Delsarte–Yudin and Cohn–Woo three-point bounds for 27 particles on the sphere S³ with the Riesz repulsion 1/r²

N = 27 classical particles lie on the unit sphere in ℝ⁴, and r is the chord between two. The energy E sums 1/r² over all 351 pairs, and E₀ is its minimum.

Bounds are rounded outwards (lower ones down, upper ones up) after allowing for numerical error, which can move even a round value. The percentages that pairs and triples leave or close come from the printed bounds.

With t = x·y = 1 − r²/2, a pair has f(t) = 1/(2 − 2t). The zonal polynomials of S³ are P₁ = t, P₂ = (4t² − 1)/3, P₃ = 2t³ − t, P₄ = (16t⁴ − 12t² + 1)/5, P₅ = (16t⁵ − 16t³ + 3t)/3, P₆ = (64t⁶ − 80t⁴ + 24t² − 1)/7, … By the addition theorem, each structure factor S_k = 1 + (2/27) Σ_pairs P_k(t) is a sum of squares. For h = Σ c_k P_k,
E = 364.5 c₀ − 13.5 h(1) + Σ_pairs (f − h) + 13.5 Σ_(k≥1) c_k S_k,
so E₀ ≥ 364.5 c₀ − 13.5 h(1) if h ≤ f and c₁, c₂, … ≥ 0.

Where should h touch f? The uniform moments are ⟨t^j⟩ = 0, 1/4, 0, 1/8, 0, 5/64, … If S₁ to S_m vanished, a particle's 26 partners would have Σ t^j = 27⟨t^j⟩ − 1 = −1, 23/4, −1, 19/8, −1, 71/64, … up to j = m. Rule m, the Gauss or Radau quadrature for these sums, puts w partners at each root t of a polynomial. As f's derivatives are nonnegative, its Hermite interpolant there is an h ≤ f. Each has c_k ≥ 0, and proves E₀ ≥ 13.5 Σ w f. The last column is the rule's own 1 + Σ w P_(m+1)(t), which no real configuration can make negative. All entries are calculated from the unrounded t and w.
m | polynomial | t (w) | f(t) | lower bound | S_(m+1)
1 | 26t + 1 | −1/26 (26) | 0.4815 | 168.9 | −7.6
2 | (t + 1)(100t − 19) | −1 (4.99), 0.190 (21.01) | 0.2500, 0.6173 | 191.9 | −7.7
3 | 88t² + 12t − 19 | −0.538 (12.18), 0.401 (13.82) | 0.3251, 0.8354 | 209.33 | −3.2
4 | (t + 1)(114t² − 14t − 19) | −1 (1.61), −0.351 (13.27), 0.474 (11.12) | 0.2500, 0.3700, 0.9510 | 214.47 | −2.2
5 | 26t³ + 12t² − 9t − 2 | −0.779 (4.63), −0.193 (11.8), 0.511 (9.57) | 0.2810, 0.4190, 1.022 | 216.374 | 0.89
At m = 6 the rule needs w = −8.1 at t = −1. Rule 5 has S₇ = 4.5, S₈ = 0.75, S₉ = −1.4, S₁₀ = 1.3, S₁₁ = 0.99. Imposing S_k ≥ 0 up to k = 20 gives 216.570.

For an explicit h of degree 5, round the nodes to −0.8, −0.8, −0.2, −0.2, 0.5, 0.5 (doubled where h is tangent). Calculated unrounded and shown to 5 decimals, f's divided differences are
order 0: 0.27778, 0.27778, 0.41667, 0.41667, 1, 1
order 1: 0.15432, 0.23148, 0.34722, 0.83333, 2
order 2: 0.1286, 0.1929, 0.69444, 1.66667
order 3: 0.10717, 0.3858, 1.38889
order 4: 0.21433, 0.7716
order 5: 0.42867
h = 0.27778 + 0.15432(t + 0.8) + 0.1286(t + 0.8)² + 0.10717(t + 0.8)²(t + 0.2) + 0.21433(t + 0.8)²(t + 0.2)² + 0.42867(t + 0.8)²(t + 0.2)²(t − 0.5)
= 0.49726 + 0.47394t + 0.45868t² + 0.67301t³ + 0.85734t⁴ + 0.42867t⁵
= 0.71909 + 0.9444 P₁ + 0.82626 P₂ + 0.55084 P₃ + 0.26792 P₄ + 0.08038 P₅.
Here f − h = (t + 0.8)²(t + 0.2)²(t − 0.5)² f⁽⁶⁾(ξ)/720 ≥ 0, h(1) = 3.38889 and E₀ ≥ 216.35.

Could real particles follow rule 5? Call its shells A, B, C. The polynomials ℓ_a = Σ ℓ_ak P_k that are 1 on shell a and 0 on the others are 0.2002 − 0.4202 P₁ + 0.9925 P₂, 0.3588 − 0.6503 P₁ − 1.8182 P₂, 0.441 + 1.0706 P₁ + 0.8257 P₂. Sums of their products would be uniform averages, so a pair in shell c, at t, would carry 27 Σ ℓ_ak ℓ_bk P_k(t)/n_k − ℓ_a(1)δ_bc − ℓ_b(1)δ_ac triangles with the other sides a and b, where n_k = 1, 4, 9 counts harmonics. The table uses the unrounded t and ℓ, and takes each triangle on one of its sides.
ab on c | Gram determinant | count
AA on A | −1.767 | 0.015
AB on A | −0.486 | 0.035
AC on A | 0.145 | 3.583
BB on A | 0.26 | 5.972
BC on A | 0.249 | 5.79
CC on A | −0.536 | 0.198
BB on B | 0.873 | 4.332
BC on B | 0.702 | 4.121
CC on B | 0.34 | 3.177
CC on C | 0.484 | 4.559
The count is positive, although a negative determinant forbids the triangle, for AA on A, AB on A and CC on A.

For three distinct particles x, y, z let u = x·y, v = x·z, p = y·z − uv and q = (1 − u²)(1 − v²). The zonal polynomials of the azimuths about x become Q₀ = 1, Q₁ = p, Q₂ = (3p² − q)/2, Q₃ = (5p³ − 3pq)/2, Q₄ = (35p⁴ − 30p²q + 3q²)/8, Q₅ = (63p⁵ − 70p³q + 15pq²)/8, … Averaged over triples, M_k[i, j] = 25⟨u^i v^j Q_k⟩ + ⟨u^(i+j) (1 − u²)^k⟩ is positive semidefinite, by the same addition theorem, and the Gram determinant requires q ≥ p². A semidefinite program adds this up to total degree D, and interval arithmetic verifies its bound.
D | moments | nearest shells t (w) with w > 0.06, uncertified | lower bound | seconds
10 | 66 | −0.82 (3.6), −0.41 (4.9), −0.1 (8.3), 0.52 (9.2) | no gain | 0.4
12 | 101 | …, −0.37 (5.6), −0.1 (6.9), 0.07 (0.6), 0.48 (1.1), 0.52 (8.1) | 216.602 | 0.8
14 | 146 | …, −0.32 (6.3), −0.08 (5.9), 0.25 (0.5), 0.52 (8.6), 0.59 (0.4) | 216.680 | 2.8
16 | 203 | …, −0.37 (4.1), −0.21 (5.7), 0.03 (3.2), 0.37 (0.8), 0.53 (8.4) | 216.764 | 23

The best of 1000 numerical descents has, numerically, 6 kinds of site (6 + 6 + 6 + 6 + 2 + 1), with t from −0.908 to 0.648. Its verified energy gives 216.764 ≤ E₀ ≤ 217.155. Random positions average 351.0, so the correlation energy (the amount that the upper bound saves) is 133.8. Pairs alone leave 0.44% of the correlation energy. Triples close 0% of that at D = 10, 5.5% at D = 12, 18.8% at D = 14 and 33.2% at D = 16, leaving 0.29%.

At D = 16 the gain over pairs (uncertified) falls to 14% without M₁, 30% without M₂, 30% without M₃, 69% without M₄ and 52% without M₅. It stays above 95% without any one of q ≥ p² and M₀. These tests don't cover the other constraints. S₁ to S₉ are 0, 0.00027, 0, 0.0061, 0.00021, 1.4, 3.5, 0.53, 0.20 in the relaxed optimum (where 0 means under 10⁻⁴) and 1.2×10⁻⁶, 0.00044, 0.0033, 0.028, 0.0056, 1.6, 3.2, 0.57, 0.23 in the trial. On the trial, the certificate's slack comes from penalized triangles (28%), M₄ (19%), M₃ (17%), M₅ (14%), M₂ (8%), M₁ (6%) and smaller terms (8%). No pair's slack can exceed the gap, so interval bounds on it show that a ground state has every r ≥ 0.45.